Two strictly correlated electrons in a dome-shaped cloud with a power-law core

In continuous three-dimensional space, two electrons have a density ρ that is the sum of a part ∝ (1 + r²/4)⁻⁵, holding 1, and a part ∝ √(1 − r²/36) for r < 6, holding 1. Pairs at distance d repel with w = 1/d. V is the least mean repulsion of any plan, a joint distribution of the two positions with density ρ.

Bounds on the repulsion are rounded outwards (lower ones down, upper ones up). Gaps come from the printed numbers.

The distance is at most r₁ + r₂, with equality on opposite sides of the centre. Its mean is therefore at most ∫rρ ≈ 1·1.358 + 1·4.074 = 5.432, and as w is falling and convex, V ≥ w(∫rρ) ≥ 0.184. Placing the second electron at −r₁ gives V ≤ ∫ρ/(4r) ≤ 0.326. Convexity also makes it best to match small radii with large ones, since swapping partners brings two distances closer together whenever one pair has both larger radii. With N(r) the mean number within r, the optimal plan has N(r₁) = t and N(r₂) = 2 − t, for t uniform in (0, 1). The two radii meet at r = 2.33.

To bound its energy, cut t into K equal slices. Since w is convex, a pair's mean repulsion in a slice is at least w at its mean distance (Jensen), and at most the chord of w there, drawn across all distances that the positions' ranges allow (w at the least, if they are unbounded). For K = 5, with the chords from unrounded radii:
t | inner radius | outer radius | mean distance | repulsion ≥ | ≤
0 to 0.2 | 0 to 0.754 | 5.19 to ∞ | 0.5397 + 5.537 | 0.1645 | 0.1928
0.2 to 0.4 | 0.754 to 1.05 | 4.58 to 5.19 | 0.9065 + 4.882 | 0.1727 | 0.1739
0.4 to 0.6 | 1.05 to 1.36 | 3.92 to 4.58 | 1.20 + 4.26 | 0.1831 | 0.1846
0.6 to 0.8 | 1.36 to 1.74 | 3.16 to 3.92 | 1.539 + 3.553 | 0.1963 | 0.1990
0.8 to 1 | 1.74 to 2.33 | 2.33 to 3.16 | 2.011 + 2.736 | 0.2106 | 0.2154

Averaging over the slices, with the last upper bound standing for V in gap/V:
K | V ≥ | V ≤ | gap/V | time
1 | 0.184 | 0.430 | 133% | 0.01 s
2 | 0.185 | 0.228 | 23% | <0.01 s
5 | 0.18544 | 0.19314 | 4.1% | 0.02 s
20 | 0.18556 | 0.18636 | 0.43% | 0.06 s
100 | 0.185568 | 0.185658 | 0.048% | 0.3 s
500 | 0.1855693 | 0.1855962 | 0.014% | 1 s

The dual certificate is the Kantorovich potential u, with u′(r) = w′(r + f), where f is the partner's radius, and u(∞) = 0. Then u(r₁) + u(r₂) − w(d) is greatest on the plan, where it equals 0.373, so V = ∫ρu − 0.373. Uncertified values:
r | N(r) | f | w(r + f) | u(r) | u(f)
0.25 | 0.010 | 5.904 | 0.162 | 0.368 | 0.168
0.44 | 0.051 | 5.70 | 0.163 | 0.363 | 0.173
0.67 | 0.152 | 5.34 | 0.166 | 0.357 | 0.183
0.91 | 0.301 | 4.88 | 0.173 | 0.350 | 0.196
1.1 | 0.432 | 4.48 | 0.179 | 0.344 | 0.209
1.4 | 0.625 | 3.83 | 0.191 | 0.333 | 0.231
1.6 | 0.734 | 3.43 | 0.199 | 0.326 | 0.246
2 | 0.900 | 2.73 | 0.211 | 0.309 | 0.276
2.5 | 1.044 | 2.17 | 0.214 | 0.286 | 0.301
3.6 | 1.311 | 1.51 | 0.196 | 0.239 | 0.329
4.6 | 1.608 | 1.04 | 0.177 | 0.205 | 0.346
5.3 | 1.836 | 0.693 | 0.167 | 0.184 | 0.356